Sturmian bounds for Li₂H₆¹¹⁺ as an evenly spaced chain

Nuclei 1–8, of charges 1, 3, 1, 1, 1, 1, 3, 1, are fixed on the z axis at 0, 0.5, 1, 1.5, 2, 2.5, 3 and 3.5. An electron in ℝ³, at distances r₁, …, r₈ from them, has H = −½Δ − 1/r₁ − 3/r₂ − 1/r₃ − 1/r₄ − 1/r₅ − 1/r₆ − 3/r₇ − 1/r₈ in atomic units. We enclose its ground energy E.

Bounds are rounded outwards (lower ones down, upper ones up), and the ratios Mv/v up for E's lower bound and down for its upper one. Gaps and percentages of −E come from the printed bounds.

The point group D∞h makes the sites within {1,8}, {2,7}, {3,6} and {4,5} equivalent. The table gives the distances Rᵢⱼ, the potential of the other charges Zⱼ, and ⟨H⟩ (rounded up) in each nucleus's own 1s orbital. Distances, overlaps and matrices are shown rounded, but used unrounded.
site | to 1 | to 2 | to 3 | to 4 | to 5 | to 6 | to 7 | to 8 | Σ Zⱼ/Rᵢⱼ | 1s energy
1 | 0 | 0.5 | 1 | 1.5 | 2 | 2.5 | 3 | 3.5 | 9.85 | −6.63
2 | 0.5 | 0 | 0.5 | 1 | 1.5 | 2 | 2.5 | 3 | 7.70 | −11.6
3 | 1 | 0.5 | 0 | 0.5 | 1 | 1.5 | 2 | 2.5 | 12.6 | −7.93
4 | 1.5 | 1 | 0.5 | 0 | 0.5 | 1 | 1.5 | 2 | 11.2 | −8.01
Site 2 gives E ≤ −11.6, and merging all 12 units of charge gives E ≥ −72.

In the inner product of −½Δ + k²/2, k/rᵢ = Σₙ Pᵢₙ/n, where Pᵢₙ projects on the n² Sturmians of shell n about site i (hydrogen orbitals, all with exponent k). So H ≥ −k²/2 exactly when K = Σ ZᵢPᵢₙ/n is at most k (Birman–Schwinger). Past shell N, replacing 1/n by 1/(N+1) raises K and gives a lower bound on E, while replacing it by 0 gives an upper bound. As Σₙ Pᵢₙ = 1, either leaves a finite matrix.

For N = 1, K ≤ 6 + ½Σ ZᵢPᵢ₁, and that sum's nonzero eigenvalues are those of Mᵢⱼ = S(Rᵢⱼ)Zⱼ, with the overlap S(R) = (1+kR)e^(−kR). For a positive v, the top one lies between the least and greatest (Mv)ᵢ/vᵢ (Collatz–Wielandt). At k = 7.6, S(0.5) = 0.107, S(1) = 0.0043 and the rest are under 0.0005. Here are M, with its columns summed over equivalent sites, and a v:
M | 1,8 | 2,7 | 3,6 | 4,5 | v | Mv/v
1 | 1.000 | 0.322 | 0.004 | <0.001 | 1 | 1.649
2 | 0.107 | 3.000 | 0.107 | 0.004 | 2 | 3.110
3 | 0.004 | 0.322 | 1.000 | 0.112 | 1 | 1.761
4 | <0.001 | 0.013 | 0.112 | 1.107 | 1 | 1.246
So K ≤ 6 + 3.110/2 ≤ 7.6, and E ≥ −28.88.
For the upper bound, K ≥ Σ ZᵢPᵢ₁. At k = 3.6, S(0.5) = 0.463, S(1) = 0.126, S(1.5) = 0.029, S(2) = 0.0061, S(2.5) = 0.0012 and the rest are under 0.0005. Here are M, with its columns summed over equivalent sites, and a v:
M | 1,8 | 2,7 | 3,6 | 4,5 | v | Mv/v
1 | 1.000 | 1.389 | 0.127 | 0.035 | 6 | 3.718
2 | 0.463 | 3.004 | 0.469 | 0.155 | 11 | 3.610
3 | 0.127 | 1.407 | 1.029 | 0.589 | 7 | 3.684
4 | 0.035 | 0.464 | 0.589 | 1.463 | 4 | 3.820
So K reaches 3.610 ≥ 3.6, and E ≤ −6.48.

More shells, with k tuned, give these bounds in interval arithmetic. Only functions invariant under D∞h are needed, as the ground state is positive.
N | functions | tail 12/(N+1) | lower | upper | gap/(−E) | time
1 | 4 | 6 | −28.3 | −6.5 | 180% | 40 ms
2 | 12 | 4 | −19.0 | −8.1 | 90% | 20 ms
3 | 24 | 3 | −15.7 | −9.3 | 53% | 30 ms
4 | 40 | 12/5 | −14.2 | −9.9 | 36% | 30 ms
6 | 84 | 12/7 | −12.9 | −10.9 | 17% | 40 ms
8 | 144 | 4/3 | −12.39 | −11.58 | 6.7% | 60 ms
12 | 312 | 12/13 | −12.20 | −11.96 | 2.0% | 0.2 s
16 | 544 | 12/17 | −12.148 | −12.055 | 0.77% | 0.6 s
20 | 840 | 4/7 | −12.133 | −12.085 | 0.40% | 1.6 s
From N = 12 to 20 the gap falls like N^−3.2. The upper bound passes site 2's −11.6 by N = 12. An uncertified Ritz calculation in 398 Gaussians gives −12.115.

A cut only misprices the weight beyond it. Here, uncertified, are the N = 20 trial state's weights ⟨Pᵢₙ⟩ in percent, the Gaussians' ⟨1/rᵢ⟩ = −∂E/∂Zᵢ, and the same derivative of the N = 2 lower bound.
site | n=1 | 2 | 3 | 4 | 5 | n>5 | ⟨1/rᵢ⟩ | at N=2
1 | 6.4 | 18.4 | 16.2 | 5.9 | 2.7 | 50.4 | 0.968 | 2.15
2 | 36.6 | 9.7 | 3.5 | 2.3 | 3.7 | 44.2 | 1.70 | 3.75
3 | 17.8 | 20.5 | 12.1 | 4.6 | 10.9 | 34.1 | 1.36 | 2.16
4 | 6.3 | 11.9 | 22.5 | 19.5 | 18.6 | 21.2 | 1.05 | 1.90
So ⟨−½Δ⟩ ≈ −12.11 + 2×0.968 + 6×1.70 + 2×1.36 + 2×1.05 ≈ 4.8. Cutting only some sites from 20 shells to 2 drops the lower bound from −12.14 to −14.68 for {2,7} (21% of −E), −13.06 for {1,8} (7.6%), −12.88 for {4,5} (6.1%) and −12.84 for {3,6} (5.8%).

Multiplying every length by t, at N = 20, with the nuclear repulsion U ≥ 56.68/t:
t | E | gap/(−E) | E + U at least
0.25 | [−29.0538, −29.0483] | 0.019% | 197
0.5 | [−18.875, −18.863] | 0.064% | 94.4
0.75 | [−14.503, −14.478] | 0.17% | 61.0
1 | [−12.133, −12.085] | 0.40% | 44.5
1.25 | [−10.675, −10.595] | 0.76% | 34.6
1.5 | [−9.70, −9.57] | 1.4% | 28.0
2 | [−8.46, −8.23] | 2.8% | 19.8
E rises with t (Lieb–Simon), so each row's lower bound holds out to the next, starting from −72 at t = 0. That keeps E + U above Li²⁺'s −4.5 for all t ≤ 2.